Hydrogen in a hard sphere with an axial octupole

In atomic units and without spin, H = ½p² − 1/r + 0.4(2z³ − 3x²z − 3y²z) in the continuum ball r < 2, with ψ = 0 at its wall. Enclose E, the lowest level with L_z = 1. Levels are counted within that sector.

Bounds are rounded outwards (lower ones and floors down, upper ones up). Gaps come from the printed numbers.

Split off U = 0.4(2z³ − 3x²z − 3y²z), which is at least −6.4 in the ball. The rest separates, and local energies bound its first levels:
level | orbital | at least | with U = −6.4
1 | 2p | 1.576 | −4.824
2 | 3d | 3.327 | −3.073
3 | 4f | 5.342 | −1.058
4 | 3p | 6.269 | −0.131
5 | 5g | 7.646 | 1.246
6 | 4d | 9.314 | 2.914
7 | 6h | 10.245 | 3.845
8 | 5f | 12.631 | 6.231

Try f = r(2 − r)Y(1, 1), where Y(ℓ, m) are normalized spherical harmonics with Condon–Shortley signs.
  (2z³ − 3x²z − 3y²z)Y(1, 1) = r³[−(6√5/35)Y(2, 1) + (2√30/21)Y(4, 1)], and ⟨r³⟩ = 7/3.
With ⟨½p²⟩ = 21/8 and ⟨1/r⟩ = 7/8, E ≤ 2.625 − 0.875 ≤ 1.750, and the variance is 2.713. Temple's bound E ≥ ⟨H⟩ − variance/(ρ − ⟨H⟩) needs a floor ρ under level 2 but above ⟨H⟩, and −3.073 is too low.

To raise it, replace U by sU − 6.4(1 − s), so that every level rises with s. A floor ρ for one level then stays valid at larger s. There, each negative root of (H − ρ)v = μ(H − ρ)²v in a basis gives a floor ρ + 1/μ for one of the levels below (Lehmann). With 105 polynomials, and each s chosen beforehand from their Ritz values:
s | floor used | new floors, from level 1 | seconds, given the matrices
0.35 | 6.231 for level 8 | −2.596, −0.838, 1.169, 2.088, 3.494, 5.123, 6.109 | 0.005
0.45 | 6.109 for level 7 | −1.964, −0.201, 1.801, 2.714, 4.140, 5.743 | 0.004
0.65 | 5.743 for level 6 | −0.705, 1.071, 3.057, 3.959, 5.432 | 0.005
0.85 | 5.432 for level 5 | 0.546, 2.339, 4.304, 5.194 | 0.005
0.95 | 5.194 for level 4 | 1.168, 2.971, 4.924 | 0.005
1 | 4.924 for level 3 | 1.479, 3.287 | 0.004
With ρ = 3.287 as the floor for level 2, the single function f gives E ≥ 1.7500 − 2.713/1.537 ≥ −0.1. Four orthogonal functions, each normalized, do better:
function | row of H | row of H² | coefficient
r(2 − r)Y(1, 1) | 1.750, 0.968, −0.403, 0.584 | 5.775, 15.434, −2.910, 7.212 | 30
r(2 − r)(r − 5/4)Y(1, 1) | 0.968, 7.050, −0.312, 0.582 | 15.434, 84.897, −5.123, 13.140 | −6
r²(2 − r)Y(2, 1) | −0.403, −0.312, 3.750, 0 | −2.910, −5.123, 23.599, 0.046 | 1
r⁴(2 − r)Y(4, 1) | 0.584, 0.582, 0, 9.100 | 7.212, 13.140, 0.046, 139.903 | −1
That mixture has ⟨H⟩ ≈ 1444.678/938 ≈ 1.5402, ⟨H²⟩ ≈ 2472.798/938 ≈ 2.6362 and variance 0.2640, so 1.38 ≤ E ≤ 1.55.

Lehmann's lower bound is Temple's for the best mixture. Here it and Ritz's upper bound use polynomials in r, x, y and z that vanish at the wall, and Δ ≈ 1.81 is the distance to level 2.
degree | functions | Lehmann from 3.287 | Ritz | gap/Δ | seconds, given the matrices
2 | 1 | −0.1 | 1.8 | 1.0 | 0.003
3 | 3 | 1.36 | 1.53 | 0.094 | 0.003
4 | 6 | 1.37 | 1.52 | 0.083 | 0.006
5 | 10 | 1.419 | 1.488 | 0.038 | 0.006
6 | 15 | 1.4770 | 1.4801 | 0.0017 | 0.003
8 | 28 | 1.4782 | 1.4797 | 8.3e-4 | 0.004
10 | 45 | 1.479582 | 1.479599 | 9.4e-6 | 0.006
12 | 66 | 1.47959713 | 1.47959767 | 3.0e-7 | 0.006
The first floor, −3.073, is below E itself.

The best function has ⟨2z³ − 3x²z − 3y²z⟩ ≈ −0.479 (f has 0), and its largest weights are 0.9631 on Y(1, 1), 0.0309 on Y(2, 1), 0.0058 on Y(4, 1), 1.0e-4 on Y(5, 1) and 1.9e-5 on Y(7, 1) (uncertified).

Scaling the applied field:
factor | steps in s | level 2's floor before | after | lower | upper
0.1 | 1 | 2.687 | 3.327 | 1.57504 | 1.57505
0.3 | 1 | 1.407 | 3.324 | 1.56729 | 1.56730
0.7 | 4 | −1.153 | 3.308 | 1.52863 | 1.52864
1 | 6 | −3.073 | 3.287 | 1.47959 | 1.47960
1.3 | 7 | −4.993 | 3.256 | 1.41369 | 1.41370